A quantum dot of 19 unit cubes in three layers

Layer 1:
A B ·
C D ·
E F G

Layer 2:
H I ·
J K ·
L M N

Layer 3:
· O ·
P Q ·
R S ·

Layers are stacked along z, with x to the right and y up the page. Bound the lowest eigenvalue λ of the continuum −∇² in the union of A to S, with ψ = 0 on its surface. How much does λ rise when one cube is removed?

Bounds, including those on each rise, are rounded outwards (lower ones down, upper ones up). Gaps and rises come from the printed bounds.

Enlarging the dot lowers λ, so the enclosing 3×3×3 box gives λ ≥ π²(1/9 + 1/9 + 1/9) ≥ 3.289. The ball of the same volume 19, with a radius just under 1.6554, lies lower too (Faber–Krahn), so λ ≥ π²/1.6554² ≥ 3.601. Along a wall-to-wall chord of length ℓ, the kinetic energy is at least π²/ℓ² per unit probability. Summed over the axis-parallel chords through a point, 1/ℓ² is 1/9 + 1/9 + 1/9 = 1/3 in E, F, L and M; 1/9 + 1/9 + 1/4 = 17/36 in B, C, D, I, J, K, Q and S; 1/9 + 1/4 + 1/4 = 11/18 in A, H, P and R; 1/9 + 1/9 + 1 = 11/9 in O; 1/9 + 1/4 + 1 = 49/36 in G and N. So λ ≥ π²/3 ≥ 3.289.

A plane section, which costs at least its own lowest level (certified separately), can replace two of the chords. Each cube then pays for its section and for the chord normal to it.

normal | sections and their lower bounds | a cheapest cube | λ ≥
x | BDFIKMOQS 2.19; ACEHJLPR 2.72; GN 12.33 | F: 2.19 + π²/9 | 3.28
y | EFGLMNRS 2.72; CDJKPQ 3.56; ABHIO 4.69 | E: 2.72 + π²/9 | 3.81
z | ABCDEFG, HIJKLMN 3.47; OPQRS 4.69 | B: 3.47 + π²/9 | 4.56

The inscribed 2×3×2 box ABCDEFHIJKLM gives λ ≤ 11π²/18 ≤ 6.032. A better trial state mixes the normalized ground states of four boxes, each extended by zero: u₁ on ABCDEFHIJKLM (2×3×2, level 6.032), u₂ on CDEFJKLMPQRS (2×2×3, level 6.032), u₃ on BDFIKMOQS (1×3×3, level 12.07) and u₄ on EFGLMN (3×1×2, level 13.44). Where they overlap, (∫uᵢuⱼ, ∫∇uᵢ·∇uⱼ) is (0.656, 3.06) for u₁u₂; (0.486, 2.27) for u₁u₃ and u₂u₃; (0.290, 1.36) for u₁u₄; (0.394, 1.84) for u₂u₄; (0.207, 0.684) for u₃u₄. These are rounded to the safe side, and ψ = 10u₁ + 10u₂ + u₃ + u₄ has ∫ψ² ≥ 366.734 and ∫|∇ψ|² ≤ 2000.078, so λ ≤ 5.454.

Hersch's method gives each shared face its own number p, and adds p∫ψ² over that face to the energy on one side and −p∫ψ² on the other, which changes nothing in total. Each cube then separates into intervals with these Robin coefficients at their ends (∞ at walls), and λ is at least the lowest cube's level. The table gives each interval's two coefficients and its ground state, with rounded constants and coordinates measured within the cube, and adds up the exact levels, each rounded down.

cube | x ends: ground state | y | z | level ≥
A | (∞, 0.07): sin(1.61x) | (−0.66, ∞): sin(0.976(1−y)) | (∞, −0.53): sin(1.13z) | 2.60 + 0.95 + 1.28 = 4.83
B | (−0.07, ∞): sin(1.52(1−x)) | (−0.69, ∞): sin(0.935(1−y)) | (∞, −0.38): sin(1.28z) | 2.32 + 0.87 + 1.64 = 4.83
C | (∞, −0.08): sin(1.52x) | (0.52, 0.66): cos(1.03y − 0.47) | (∞, −0.46): sin(1.21z) | 2.30 + 1.06 + 1.45 = 4.81
D | (0.08, ∞): sin(1.62(1−x)) | (0.19, 0.69): cos(0.879y − 0.21) | (∞, −0.47): sin(1.20z) | 2.62 + 0.77 + 1.43 = 4.82
E | (∞, −0.11): sin(1.50x) | (∞, −0.52): sin(1.14y) | (∞, −0.53): sin(1.13z) | 2.24 + 1.30 + 1.28 = 4.82
F | (0.11, 2.44): sin(1.20(1−x) + 0.46) | (∞, −0.19): sin(1.44y) | (∞, −0.52): sin(1.14z) | 1.44 + 2.07 + 1.30 = 4.81
G | (−2.44, ∞): sinh(2.40(1−x)) | (∞, ∞): sin(πy) | (∞, −0.74): sin(0.861z) | −5.77 + 9.86 + 0.74 = 4.83
H | (∞, −0.29): sin(1.36x) | (−1.14, ∞): sinh(0.657(1−y)) | (0.53, ∞): sin(1.85(1−z)) | 1.85 − 0.44 + 3.42 = 4.83
I | (0.29, ∞): sin(1.74(1−x)) | (−0.9, ∞): sin(0.542(1−y)) | (0.38, 1.69): cos(1.24z − 0.30) | 3.01 + 0.29 + 1.53 = 4.83
J | (∞, −0.13): sin(1.48x) | (0.45, 1.14): cos(1.15y − 0.37) | (0.46, 1.08): cos(1.14z − 0.38) | 2.20 + 1.32 + 1.30 = 4.82
K | (0.13, ∞): sin(1.65(1−x)) | (0.19, 0.9): cos(0.953y − 0.20) | (0.47, 0.9): cos(1.09z − 0.41) | 2.72 + 0.90 + 1.19 = 4.81
L | (∞, −0.07): sin(1.52x) | (∞, −0.45): sin(1.22y) | (0.53, 0.6): cos(1.02z − 0.48) | 2.32 + 1.47 + 1.03 = 4.82
M | (0.07, 2.98): sin(1.23(1−x) + 0.39) | (∞, −0.19): sin(1.44y) | (0.52, 0.88): cos(1.11z − 0.44) | 1.52 + 2.07 + 1.23 = 4.82
N | (−2.98, ∞): sinh(2.96(1−x)) | (∞, ∞): sin(πy) | (0.74, ∞): sin(1.94(1−z)) | −8.79 + 9.86 + 3.74 = 4.81
O | (∞, ∞): sin(πx) | (−1.76, ∞): sinh(1.63(1−y)) | (−1.69, ∞): sinh(1.54(1−z)) | 9.86 − 2.66 − 2.38 = 4.82
P | (∞, −0.34): sin(1.32x) | (0.48, ∞): sin(1.83(1−y)) | (−1.08, ∞): sinh(0.494(1−z)) | 1.73 + 3.34 − 0.25 = 4.82
Q | (0.34, ∞): sin(1.76(1−x)) | (0.28, 1.76): cos(1.20y − 0.23) | (−0.9, ∞): sin(0.542(1−z)) | 3.10 + 1.44 + 0.29 = 4.83
R | (∞, −0.07): sin(1.52x) | (∞, −0.48): sin(1.19y) | (−0.6, ∞): sin(1.05(1−z)) | 2.32 + 1.40 + 1.10 = 4.82
S | (0.07, ∞): sin(1.61(1−x)) | (∞, −0.28): sin(1.37y) | (−0.88, ∞): sin(0.593(1−z)) | 2.60 + 1.87 + 0.35 = 4.82

Hence λ ≥ 4.81, set by C, F, K and N, which beats the planes' 4.56. Subdividing tightens this. Each row below uses the optimal p on its grid for the lower bound, and Rayleigh–Ritz with piecewise triquadratic functions for the upper one. Graded parts grow as 1:3:5 from both ends.

parts per side | numbers p | functions | lower | upper | gap/upper | time
1 | 33 | 73 | 4.83 | 5.07 | 4.7% | 8 ms
2 equal | 360 | 867 | 4.89 | 5.02 | 2.6% | 50 ms
4 equal | 3264 | 8263 | 4.944 | 5.003 | 1.2% | 1.0 s
4 graded | 3264 | 8263 | 4.959 | 4.999 | 0.80% | 1.0 s
6 graded | 11448 | 29483 | 4.975 | 4.997 | 0.44% | 12 s

Removing a cube can only raise λ. The same method encloses the new level, here for seven of the cubes, favouring the well-occupied ones, beside the (uncertified) probability that each held before. Rises are measured from [4.975, 4.997].

removed | probability | lower | upper | rise
C | 7.8% | 6.18 | 6.31 | 23% to 27%
D | 8.2% | 6.26 | 6.38 | 25% to 29%
F | 3.8% | 5.633 | 5.733 | 12% to 16%
J | 17% | 8.37 | 8.64 | 67% to 74%
K | 19% | 8.90 | 9.15 | 78% to 84%
M | 9.8% | 6.34 | 6.45 | 26% to 30%
P | 3.1% | 5.571 | 5.624 | 11% to 14%